¹⁹F in the d5/2–s1/2 shell model with a contact force

¹⁹F is modelled as one proton and two neutrons outside an inert ¹⁶O core, in the finite basis of the orbits 0d5/2 and 1s1/2 at ε = 0 and 0.9 MeV. They interact only through the contact force −C b³ δ(r₁ − r₂), for oscillator orbitals of length b, with C = 80 MeV. Bound the ground-state energy E, the lowest of 34 levels.

Bounds are rounded outwards (lower ones down, upper ones up). Gaps come from the printed numbers, and each set of other percentages is rounded to sum to 100%, counting any unlisted rest.

Diagonal elements of the interaction V, in MeV:
d5/2–d5/2, J = 0…5: −4.00, −2.17, −0.91, −1.22, −0.38, −1.90
d5/2–s1/2, J = 2, 3: −0.63, −1.59 (T = 0) and −0.95, 0 (T = 1)
s1/2–s1/2, J = 0, 1: −3.25, −3.25
Between J = 0 pairs in d5/2, s1/2, V ≈ [−4.00, −1.37; −1.37, −3.25].

Average over all determinants of protons (d5/2)¹, neutrons (d5/2)². Pair counts times means of the unrounded V, isospin 0 then 1, are (7/6)·(−1.714) + (11/6)·(−0.800) for d5/2–d5/2. With Σε = 0, this centroid gives E ≤ −3.46.

H is the sum over 3 pairs of V + (ε₁ + ε₂)/2, whose lowest eigenvalues, with their (J, T), are at least −4.780 (0, 1), −3.207 (1, 0), −2.113 (3, 0) and −1.905 (5, 0). So E ≥ 3·(−4.780) ≥ −14.34.

Minimizing ⟨H⟩ over two-body density matrices that obey necessary conditions gives a lower bound. Coupled to good angular momentum, the matrix has 16 entries, with ⟨T²⟩ ≥ 3/4. D, Q and G require ⟨O†O⟩ ≥ 0 for O = aa, a†a† and a†a, and T1 and T2 require ⟨O†O + OO†⟩ ≥ 0 for a†a†a† and a†a†a, in blocks labelled by the rank and isospin of O. Where a row's optimum clearly violates a block not yet imposed, one is named.
conditions | blocks, largest size | E ≥ | gap | violated eigenvalue | time
D | 8, 2 | −14.34 | 113% | G(1, 0): −0.19 | 10 ms
DQ | 16, 2 | −14.34 | 113% | G(1, 0): −0.19 | 10 ms
DG | 20, 3 | −10.70 | 42% | T2(5/2, 1/2): −0.049 | 20 ms
DQG | 28, 3 | −10.70 | 42% | T2(5/2, 1/2): −0.049 | 20 ms
+T1 | 40, 6 | −10.70 | 42% | T2(5/2, 1/2): −0.049 | 30 ms
+T2 | 55, 18 | −10.38 | 35% | – | 70 ms
From above, Hartree–Fock (40 ms) gives −6.04 and diagonalization (34 states, 6 ms) gives −8.57. So −10.38 ≤ E ≤ −8.57 MeV, with the lower bound from the +T2 row, whose own certificate isn't printed. Gaps to that upper bound are shares of 5.11 MeV, the trial state's gain below the centroid.

In the trial state, the DQG certificate's squares make up its gap of 2.13 MeV (G 72%, D 28%). Of its 12 G blocks, these matter most. Listed, from unrounded values, are the lowest eigenvalue at the DQ optimum, the MeV lost if the block is dropped, its squares' value in the trial state, and the main transitions in its leading square.
block | eigenvalue | loss | value | transitions
(2, 0) | −0.19 | 0.49 | 0.88 | 54% d5/2→s1/2, 46% s1/2→d5/2
(1, 0) | −0.19 | 0.12 | 0.01 | 97% d5/2→d5/2
(3, 0) | −0.19 | 0.083 | 0.63 | 83% d5/2→d5/2, 9% d5/2→s1/2, 8% s1/2→d5/2

The orbits' occupations (uncertified), and the number of pairs in the fullest J = 0 isotriplet, with I the total spin:
optimum | d5/2 | s1/2 | pairs | ⟨I²⟩
DQ | 2.27 | 0.73 | 3.00 | −20.4
DQG | 2.15 | 0.85 | 1.50 | 1.3
+T1 | 2.15 | 0.85 | 1.50 | 1.3
+T2 | 2.20 | 0.80 | 1.53 | 0.6
Hartree–Fock | 2.55 | 0.45 | 0.39 | 14.8
diagonalization | 0.81 | 2.19 | 1.20 | 0.8

The lowest level of each of these spins, with the same H, has these two lower bounds and upper bound:
I | DQG | +T2 | E ≤
1/2 | −10.65 | −10.38 | −8.57
3/2 | −10.66 | −10.28 | −5.02
5/2 | −10.50 | −9.93 | −8.35
7/2 | −10.09 | −8.96 | −4.47
9/2 | −8.58 | −7.68 | −4.63
11/2 | −6.22 | −6.03 | −3.16
13/2 | −3.43 | −3.43 | −3.42
These figures can't order I = 3/2, 5/2 or 7/2 against I = 1/2. Above the I = 1/2 level, I = 9/2 lies at 0.89 to 5.75, I = 13/2 lies at 5.14 to 6.96 and I = 11/2 lies at 2.54 to 7.22 MeV.